Two electrons in an elliptic quantum dot

Two electrons in a trap with frequencies 1 and 1.5 have the relative Hamiltonian H = p² + ¼[x² + 2.25y²] + λ/r on ℝ², in oscillator units, with λ = 14. E₁ ≤ E₂ ≤ … are its singlet levels that are even in x and even in y.

Bounds, including ρ, are rounded outwards (lower ones down, upper ones up). Gaps come from the printed numbers.

At λ = 0, the levels (i + ½) + 1.5(j + ½), with i even and j even, begin with 1.25 at (0, 0), 3.25 at (2, 0), 4.25 at (0, 2), 5.25 at (4, 0), 6.25 at (2, 2), 7.25 at (0, 4), 7.25 at (6, 0), 8.25 at (4, 2) and 9.25 at (2, 4). The tangent 14/r ≥ 21/3.05 − 7r²/3.05³ takes 0.98687 off each squared trap frequency, leaving modes 0.1146 and 1.1239. So E₁ ≥ 7.504 from 6.8852 + 0.5 × 0.1146 + 0.5 × 1.1239 and E₂ ≥ 7.733 from 6.8852 + 2.5 × 0.1146 + 0.5 × 1.1239.

Trial functions are rᵏ cos lθ exp(−0.3r²), with θ the angle from the x axis and |l| ≤ k ≤ D, where the two lowest powers of l = 0 enter only as 1 + λr to keep ⟨H²⟩ finite. H sends rᵏ to (l² − k²)rᵏ⁻² + λrᵏ⁻¹ + (1.2k + 1.2)rᵏ + (0.2025 − 0.3125 cos²θ)rᵏ⁺², and between l = 0, 2 and 4, cos²θ has diagonal 1/2, 1/2, 1/2 and couplings √(1/8) and 1/4.

Levels rise with λ, and if Eₙ₊₁ ≥ ρ, a state with mean η < ρ and variance σ² proves Eₙ ≥ η − σ²/(ρ − η). So start from E₉ ≥ 9.25, and raise λ while the Ritz value of E₈ (D = 28) stays under that.
λ | Ritz values just below η | η − σ²/(ρ − η) | from here on
2 | 6.39, 7.20, 8.12, 8.51 | 9.0954 − (9.1×10⁻¹⁷)/(9.25 − 9.0954) | E₈ ≥ 9.095
3 | 6.15, 6.90, 7.65, 8.54 | 8.9878 − (9.2×10⁻¹⁷)/(9.095 − 8.9878) | E₇ ≥ 8.987
4 | 5.61, 6.63, 7.37, 8.09 | 8.9506 − (9.3×10⁻¹⁷)/(8.987 − 8.9506) | E₆ ≥ 8.95
5.75 | 5.21, 6.47, 7.39, 8.12 | 8.8379 − (1.2×10⁻¹⁷)/(8.95 − 8.8379) | E₅ ≥ 8.837
7.5 | 5.97, 7.28, 8.09 | 8.7988 − (5.6×10⁻¹⁸)/(8.837 − 8.7988) | E₄ ≥ 8.798
9.25 | 6.66, 8.03 | 8.7631 − (2.3×10⁻¹⁸)/(8.798 − 8.7631) | E₃ ≥ 8.763
11 | 7.30 | 8.7263 − (1.1×10⁻¹⁸)/(8.763 − 8.7263) | E₂ ≥ 8.726

At λ = 14, take ρ = 8.726. The same inequality, Temple's, now bounds E₁ from the unrounded η and σ². E₁'s gap is relative to its Coulomb shift 7.09.
D | functions | E₁ | σ² for E₁ | gap | time
4 | 8 | [6.41, 8.44] | 0.58 | 29% | 8 ms
6 | 15 | [8.21, 8.35] | 0.047 | 2.0% | 9 ms
8 | 24 | [8.3298, 8.3354] | 0.0021 | 0.079% | 10 ms
12 | 48 | [8.3351223, 8.3351277] | 2.1×10⁻⁶ | 7.6×10⁻⁵% | 20 ms
16 | 80 | [8.335127496, 8.335127500] | 1.3×10⁻⁹ | 5.6×10⁻⁸% | 40 ms
Neither 3.25 nor 7.733 could have served as Temple's ρ for E₁. E₁'s trial state has weights 0.5337, 0.4161, 0.0473, 0.0028, 0.0001 in l = 0, 2, 4, 6, 8, and under 0.0001 in each other l.